A sum of squares for a Heisenberg magnet on an infinite chain of linked triangles

Site i has spin sᵢ and spin vector Sᵢ (ħ = 1). H is the sum of h over all shifts of the site numbers by multiples of 3. Enclose the ground-state energy per cell, e₀, for
  h = 2S₁·S₂ + 2S₁·S₃ + 3S₂·S₃ + 2S₃·S₄, with all spins 1/2

Bounds are rounded outwards (lower ones down, upper ones up). Percentages come from the rounded numbers as printed.

The aim is to write the energy as a constant plus squares A†A, whose means cannot be negative. Write [i j] for 4Sᵢ·Sⱼ. For spins ½, [i j]² = 3 − 2[i j] and [i j][j k] + [j k][i j] = 2[i k]. H is unchanged by shifts. Average the ground state over them, and write ≃ between operators that then have equal means. Let K = 4h = 2[1 2] + 2[1 3] + 3[2 3] + 2[3 4], and take
  A₁ = 2 + [1 3] + 2[2 3] − 2[3 5] − 3[4 5]
    A₁² = 58 + 2[1 3] − 16[3 5] − 30[4 5] + 4[1 2] − 4[1 5] − 6[1 3][4 5] − 8[2 5] − 12[2 3][4 5] + 12[3 4] ≃ 58 + 2[1 3] − 16[3 5] − 26[1 2] − 4[1 5] − 6[1 3][4 5] − 8[2 5] − 12[2 3][4 5] + 12[3 4]
  A₂ = 9 + [1 3] + [1 4] + 2[2 3] + 2[2 4] + 3[3 4] + [4 5]
    A₂² = 141 + 22[1 3] + 22[1 4] + 40[2 3] + 40[2 4] + 46[3 4] + 16[4 5] + 8[1 2] + 4[1 3][2 4] + 2[1 3][4 5] + 4[1 4][2 3] + 2[1 5] + 4[2 3][4 5] + 4[2 5] + 6[3 5] ≃ 141 + 22[1 3] + 22[1 4] + 40[2 3] + 40[2 4] + 46[3 4] + 24[1 2] + 4[1 3][2 4] + 2[1 3][4 5] + 4[1 4][2 3] + 2[1 5] + 4[2 3][4 5] + 4[2 5] + 6[3 5]
  A₃ = 6 + 2[1 2] + [1 3] − [1 4] + 2[2 3] − 2[2 4]
    A₃² = 78 + 24[1 2] + 18[1 3] − 22[1 4] + 20[2 3] − 36[2 4] − 10[3 4] − 4[1 3][2 4] − 4[1 4][2 3]
Let W = A₁² + 3A₂² + 3A₃², and compare it with the energy term by term:
operator | coefficient in W | in 60K
[1 2] | −26 + 3·24 + 3·24 = 118 | 120
[1 3] | 2 + 3·22 + 3·18 = 122 | 120
[2 3] | 3·40 + 3·20 = 180 | 180
[3 4] | 12 + 3·46 + 3·(−10) = 120 | 120
[3 5] | −16 + 3·6 = 2 | 0
[1 5] | −4 + 3·2 = 2 | 0
[1 3][4 5] | −6 + 3·2 = 0 | 0
[2 5] | −8 + 3·4 = 4 | 0
[2 3][4 5] | −12 + 3·4 = 0 | 0
[1 4] | 3·22 + 3·(−22) = 0 | 0
[2 4] | 3·40 + 3·(−36) = 12 | 0
[1 3][2 4] | 3·4 + 3·(−4) = 0 | 0
[1 4][2 3] | 3·4 + 3·(−4) = 0 | 0
1 | 58 + 3·141 + 3·78 = 715 | 0
So 60K ≃ W − 715 + 2[1 2] − 2[1 3] − 2[3 5] − 2[1 5] − 4[2 5] − 12[2 4]. As ⟨W⟩ ≥ 0 and each bracket is −3 or 1, 4e₀ ≥ (−715 − 6 − 2 − 2 − 2 − 4 − 12)/60 = −743/60 ≥ −12.3834.

For an upper bound, take the state, repeated every six sites, with
  the singlets S₂·S₃ = S₄·S₅ = S₆·S₇ = −3/4
A bond between separate factors of the state gives ⟨Sᵢᶻ⟩⟨Sⱼᶻ⟩. Two cells give e₀ ≤ [3·(−3/4) + 2·(−3/4) + 2·(−3/4)]/2 = −21/8 = −2.625.

Hence −3.0959 ≤ e₀ ≤ −2.625, a gap of 18% of the trial energy's depth below the spectrum's mean (at 0). A ring of 12 sites gives −2.853 (uncertified).